Binary alloy on the triangular lattice, with V₁, V₂, V₃, W₁ and W₂

The infinite triangular lattice consists of the integer points (x, y), with metric R² = x² + xy + y². Each site has an occupation n = 0 or 1, and H = Σ V nᵢnⱼ + Σ W nᵢnⱼnₖ, counting each pair once, with couplings labelled by symmetry class. A solute atom has n = 1, and a host atom n = 0. W₁ acts on every image of the equilateral triangle (0,0), (1,0), (0,1) (2 per site). W₂ acts on every image of the triangle (0,0), (1,0), (1,1) (6 per site).

class | R² | example | pairs per site
1 | 1 | (0,0) to (1,0) | 3
2 | 3 | (0,0) to (1,1) | 3
3 | 4 | (0,0) to (2,0) | 3

Bound the least energy per site E₀ at each concentration θ from 0 to 1, for (V₁, V₂, V₃, W₁, W₂) = (12, 4, −7, 3, −1), (4, 1, 1, 1, −1), (3, −1, 1, 1, 1) and (12, 3, 3, −2, −2).

With spatial averages θ = ⟨n⟩, P = ⟨nᵢnⱼ⟩ and T = ⟨nᵢnⱼnₖ⟩, the energy per site is E = 3V₁P₁ + 3V₂P₂ + 3V₃P₃ + 2W₁T₁ + 6W₂T₂. An inequality that holds in every state of a small cluster can be averaged over all the cluster's symmetry images. That makes it a linear constraint on these moments in any configuration, periodic or not. Below, a, b, c, … are the values on a cluster's sites, in order, and brackets give the classes of their pairs. Coexisting domains of two structures attain the chord between their points (θ, E). Kanamori's method proves a chord to be E₀ by writing E minus the chord as a sum of nonnegative terms.

For (12, 4, −7, 3, −1), E = 36P₁ + 12P₂ − 21P₃ + 6T₁ − 6T₂. A search of periodic cells suggests these structures, with moments (θ, P₁, P₂, P₃, T₁, T₂):
I: the pure host; (0, 0, 0, 0, 0, 0); E = 0
II: solute atoms only at (0,0), with periods (2,0), (0,2) (4-site 2×2 cell); (1/4, 0, 0, 1/4, 0, 0); E = −21/4
III: solute atoms only where y ≡ 0 mod 2 (2-site cell); (1/2, 1/6, 1/6, 1/2, 0, 0); E = −5/2
IV: host atoms only at (0,0), with periods (2,0), (0,2) (4-site 2×2 cell); (3/4, 1/2, 1/2, 3/4, 1/4, 1/4); E = 33/4
V: the pure solute; (1, 1, 1, 1, 1, 1); E = 27

On the right triangle a (0,0), b (2,0), c (0,1) [ac in class 1; bc in 2; ab in 3], the integer N = a−b+c has ⟨N⟩ = θ and ⟨N²⟩ = 3θ + 2P₁ − 2P₂ − 2P₃, so N(N−1) ≥ 0 gives L₁ = θ + P₁ − P₂ − P₃ ≥ 0.
On the triangle a (0,0), b (1,0), c (1,1) [ac in class 2; abc in T₂], L₂ = ⟨ac(1−b)⟩ = P₂ − T₂ ≥ 0.
Chord I–II is exact, as E + 21θ = 21L₁ + 6L₂ + 15P₁ + 27P₂ + 6T₁ ≥ 0.
On the sites of L₁, (b+c−a)(b+c−a−1) ≥ 0 gives L₃ = θ − P₁ + P₂ − P₃ ≥ 0.
On the rhombus a (0,0), b (1,0), c (0,1), d (1,1) [ab, ac, bc, bd, cd in 1; ad in 2; abc, bcd in T₁; abd, acd in T₂], ⟨abd(1−c) + acd(1−b) + 2(1−a)(1−b)(1−c)(1−d)⟩ = 2 − 8θ + 10P₁ + 2P₂ − 4T₁ − 2T₂, so L₄ = 1 − 4θ + 5P₁ + P₂ − 2T₁ − T₂ ≥ 0.
Chord II–III is exact, as E − (11θ − 8) = (17/2)L₁ + (25/2)L₃ + 8L₄ + 22T₁ + 2T₂ ≥ 0.
On (0,0), (1,0), (1,1) [ab, bc in 1; ac in 2; abc in T₂], L₅ = ⟨(1−a)(1−b)(1−c)⟩ = 1 − 3θ + 2P₁ + P₂ − T₂ ≥ 0.
On (0,0), (1,0), (0,1) [all pairs in class 1; abc in T₁], L₆ = ⟨(1−a)(1−b)(1−c)⟩ = 1 − 3θ + 3P₁ − T₁ ≥ 0.
On the rhombus a (0,0), b (1,0), c (0,1), d (1,1) [ab, ac, bd, cd in 1; ad in 2; abc, bcd in T₁; abd, acd in T₂], ⟨2abcd + a(1−b)(1−c)(1−d) + d(1−a)(1−b)(1−c)⟩ = 2θ − 4P₁ − 2P₂ + 2T₁ + 4T₂, so L₇ = θ − 2P₁ − P₂ + T₁ + 2T₂ ≥ 0.
Chord III–IV is exact, as E − (43θ − 24) = (23/2)L₁ + (19/2)L₃ + 22L₅ + 2L₆ + 8L₇ ≥ 0.
On the sites of L₆, ⟨a(1−b)(1−c) + b(1−a)(1−c) + c(1−a)(1−b)⟩ = 3θ − 6P₁ + 3T₁, so L₈ = θ − 2P₁ + T₁ ≥ 0.
Chord IV–V is exact, as E − (75θ − 48) = (15/2)L₁ + (27/2)L₃ + 6L₅ + 42L₆ + 48L₈ ≥ 0.

The formation energies E − 27θ are −12 (II), −16 (III) and −12 (IV). A linear program at fixed θ also bounds E₀, starting from the range that the one-site moment leaves each term alone (Fréchet's inequalities). The table gives its bound at the θ of II, III and IV as larger clusters are admitted, and the worst gap there, relative to the 37/4 by which III beats a random arrangement with the same θ, which has E = 27/4.

θ | 1/4 | 1/2 | 3/4 | gap
each term alone (Fréchet) | −27/4 | −27/2 | 21/4 | 119%
plus L on ≤ 3 sites | −21/4 | −5/2 | 33/4 | 0
plus L on ≤ 4 sites | −21/4 | −5/2 | 33/4 | 0

For (4, 1, 1, 1, −1), E = 12P₁ + 3P₂ + 3P₃ + 2T₁ − 6T₂. The candidates are:
I: θ = 0, E = 0
VI: solute atoms only where 2x − y ≡ 0 mod 7 (7-site √7×√7 cell); (1/7, 0, 0, 0, 0, 0); E = 0
VII: solute atoms only where x − y ≡ 0 mod 5 (5-site cell); (1/5, 0, 1/15, 0, 0, 0); E = 1/5
VIII: solute atoms only where x − y ≡ 0 mod 3 (3-site √3×√3 cell); (1/3, 0, 1/3, 0, 0, 0); E = 1
IX: host atoms only where x − y ≡ 0 mod 3 (3-site √3×√3 cell); (2/3, 1/3, 2/3, 1/3, 0, 1/3); E = 5
V: θ = 1, E = 14

On (0,0), (1,0), (1,1) [ab, bc in class 1; abc in T₂], ⟨ab(1−c) + bc(1−a)⟩ = 2P₁ − 2T₂, so L₉ = P₁ − T₂ ≥ 0.
Chord I–VI is exact, as E = 3L₂ + 3L₉ + 9P₁ + 3P₃ + 2T₁ ≥ 0.
On the centred hexagon a (1,0), b (2,0), c (0,1), d (1,1), e (2,1), f (0,2), g (1,2) [ab, ac, ad, bd, be, cd, cf, de, df, dg, eg, fg in 1; ae, af, bc, bg, cg, ef in 2; ag, bf, ce in 3], N = a+b+c+d+e+f+g has ⟨N⟩ = 7θ and ⟨N²⟩ = 7θ + 24P₁ + 12P₂ + 6P₃, so (N−1)(N−2) ≥ 0 gives L₁₀ = 1 − 7θ + 12P₁ + 6P₂ + 3P₃ ≥ 0.
Chord VI–VII is exact, as E − ((7/2)θ − 1/2) = 6L₉ + (1/2)L₁₀ + (3/2)P₃ + 2T₁ ≥ 0.
On a (0,0), b (1,0), c (2,0), d (0,1), e (1,1), f (0,2), add these lines, whose means follow the arrows:
  −(a + b + c + d + e + f) → −6θ
  ab + ad + bc + bd + be + ce + de + df + ef → 9P₁
  ae + bf + cd → 3P₂
  ac + af + cf → 3P₃
  −(abd + bce + def) → −3T₁
  −(abe + ade + bcd + bdf + bef + cde) → −6T₂
Over 2⁶ states the least sum is −1, so L₁₁ = 1 − 6θ + 9P₁ + 3P₂ + 3P₃ − 3T₁ − 6T₂ ≥ 0.
Chord VII–VIII is exact, as E − (6θ − 1) = L₁₁ + 3P₁ + 5T₁ ≥ 0.
On the sites of L₁₁, add:
  −2(a + b + c + d + e + f) → −12θ
  2(bd + be + de) + ab + ad + bc + ce + df + ef → 12P₁
  ae + bf + cd → 3P₂
  ac + af + cf → 3P₃
  −(abd + bce + def) → −3T₁
  −(abe + ade + bcd + bdf + bef + cde) → −6T₂
Over 2⁶ states the least sum is −3, so L₁₂ = 1 − 4θ + 4P₁ + P₂ + P₃ − T₁ − 2T₂ ≥ 0.
Chord VIII–IX is exact, as E − (12θ − 3) = 3L₁₂ + 5T₁ ≥ 0.
Chord IX–V is exact, as E − (27θ − 13) = 10L₆ + 15L₈ + 3L₁₂ ≥ 0.
The formation energies E − 14θ are −2 (VI), −13/5 (VII), −11/3 (VIII) and −13/3 (IX).

For (3, −1, 1, 1, 1), E = 9P₁ − 3P₂ + 3P₃ + 2T₁ + 6T₂. The candidates are:
I: θ = 0, E = 0
VIII: θ = 1/3, E = −1
IX: θ = 2/3, E = 4
X: host atoms only where x − y ≡ 0 mod 5 (5-site cell); (4/5, 3/5, 2/3, 3/5, 2/5, 7/15); E = 44/5
XI: host atoms only where 2x − y ≡ 0 mod 7 (7-site √7×√7 cell); (6/7, 5/7, 5/7, 5/7, 4/7, 4/7); E = 11
V: θ = 1, E = 17

Chord I–VIII is exact, as E + 3θ = 3L₁ + 6P₁ + 6P₃ + 2T₁ + 6T₂ ≥ 0.
Chord VIII–IX is exact, as E − (15θ − 6) = 3L₆ + 6L₇ + 3L₁₂ + 2T₁ ≥ 0.
On the sites of L₅, ⟨a(1−b)(1−c) + c(1−a)(1−b)⟩ = 2θ − 2P₁ − 2P₂ + 2T₂, so L₁₃ = θ − P₁ − P₂ + T₂ ≥ 0.
On a (0,0), b (1,0), c (2,0), d (0,1), e (1,1), f (0,2) [ab, ad, bc, bd, be, ce, de, df, ef in 1; ae, bf, cd in 2; ac, af, cf in 3], N = a+b+c+d+e+f has ⟨N⟩ = 6θ and ⟨N²⟩ = 6θ + 18P₁ + 6P₂ + 6P₃, so (N−4)(N−5) ≥ 0 gives L₁₄ = 10 − 24θ + 9P₁ + 3P₂ + 3P₃ ≥ 0.
Chord IX–X is exact, as E − (36θ − 20) = 10L₅ + 2L₈ + 16L₁₃ + L₁₄ ≥ 0.
On (0,0), (2,0) [in class 3], L₁₅ = ⟨(1−a)(1−b)⟩ = 1 − 2θ + P₃ ≥ 0.
On the sites of L₁₀, N = a+b+c+d+e+f+g has ⟨N⟩ = 7θ and ⟨N²⟩ = 7θ + 24P₁ + 12P₂ + 6P₃, so (N−5)(N−6) ≥ 0 gives L₁₆ = 15 − 35θ + 12P₁ + 6P₂ + 3P₃ ≥ 0.
Chord X–XI is exact, as E − ((77/2)θ − 22) = 13L₅ + 2L₈ + 19L₁₃ + (3/2)L₁₅ + (1/2)L₁₆ ≥ 0.
On (0,0), (1,1) [in class 2], L₁₇ = ⟨(1−a)(1−b)⟩ = 1 − 2θ + P₂ ≥ 0.
Chord XI–V is exact, as E − (42θ − 25) = 19L₆ + 21L₈ + 6L₁₃ + 3L₁₅ + 3L₁₇ ≥ 0.
The formation energies E − 17θ are −20/3 (VIII), −22/3 (IX), −24/5 (X) and −25/7 (XI).

For (12, 3, 3, −2, −2), E = 36P₁ + 9P₂ + 9P₃ − 4T₁ − 12T₂. The candidates are:
I: θ = 0, E = 0
VI: θ = 1/7, E = 0
VII: θ = 1/5, E = 3/5
VIII: θ = 1/3, E = 3
XII: solute atoms only where x − y ≡ 0, 1 mod 4 (4-site cell); (1/2, 1/6, 1/3, 1/6, 0, 1/12); E = 19/2
IX: θ = 2/3, E = 17
V: θ = 1, E = 38

On the sites of L₆, ⟨ab(1−c) + ac(1−b) + bc(1−a)⟩ = 3P₁ − 3T₁, so L₁₈ = P₁ − T₁ ≥ 0.
Chord I–VI is exact, as E = 9L₂ + 3L₉ + 4L₁₈ + 29P₁ + 9P₃ ≥ 0.
Chord VI–VII is exact, as E − ((21/2)θ − 3/2) = 12L₉ + (3/2)L₁₀ + 4L₁₈ + 2P₁ + (9/2)P₃ ≥ 0.
Chord VII–VIII is exact, as E − (18θ − 3) = 3L₁₁ + 9P₁ + 5T₁ + 6T₂ ≥ 0.
On the sites of L₁₄, N = a+b+c+d+e+f has ⟨N⟩ = 6θ and ⟨N²⟩ = 6θ + 18P₁ + 6P₂ + 6P₃, so (N−2)(N−3) ≥ 0 gives L₁₉ = 1 − 4θ + 3P₁ + P₂ + P₃ ≥ 0.
Chord VIII–XII is exact, as E − (39θ − 10) = L₆ + 6L₁₂ + 3L₁₉ + 3T₁ ≥ 0.
On (0,0), (2,0), (0,2) [all pairs in class 3], (a+b+c−1)(a+b+c−2) ≥ 0 gives L₂₀ = 1 − 3θ + 3P₃ ≥ 0.
On a (0,0), b (1,0), c (2,0), d (0,1), e (1,1), add:
  −2(a + b + c + d + e) → −10θ
  2de + ab + ad + bc + bd + be + ce → 8P₁
  ae + cd → 2P₂
  ac → P₃
  −bde → −T₁
  −(ade + cde) → −2T₂
Over 2⁵ states the least sum is −3, so L₂₁ = 3 − 10θ + 8P₁ + 2P₂ + P₃ − T₁ − 2T₂ ≥ 0.
Chord XII–IX is exact, as E − (45θ − 13) = 3L₁₂ + L₂₀ + 3L₂₁ + 2T₁ ≥ 0.
Chord IX–V is exact, as E − (63θ − 25) = (3/2)L₁ + (21/2)L₅ + 4L₆ + (3/2)L₉ + (21/2)L₁₅ ≥ 0.
The formation energies E − 38θ are −38/7 (VI), −7 (VII), −29/3 (VIII), −19/2 (XII) and −25/3 (IX).

The searches whose results were kept took 0.4 s, with candidate clusters and inequalities already listed.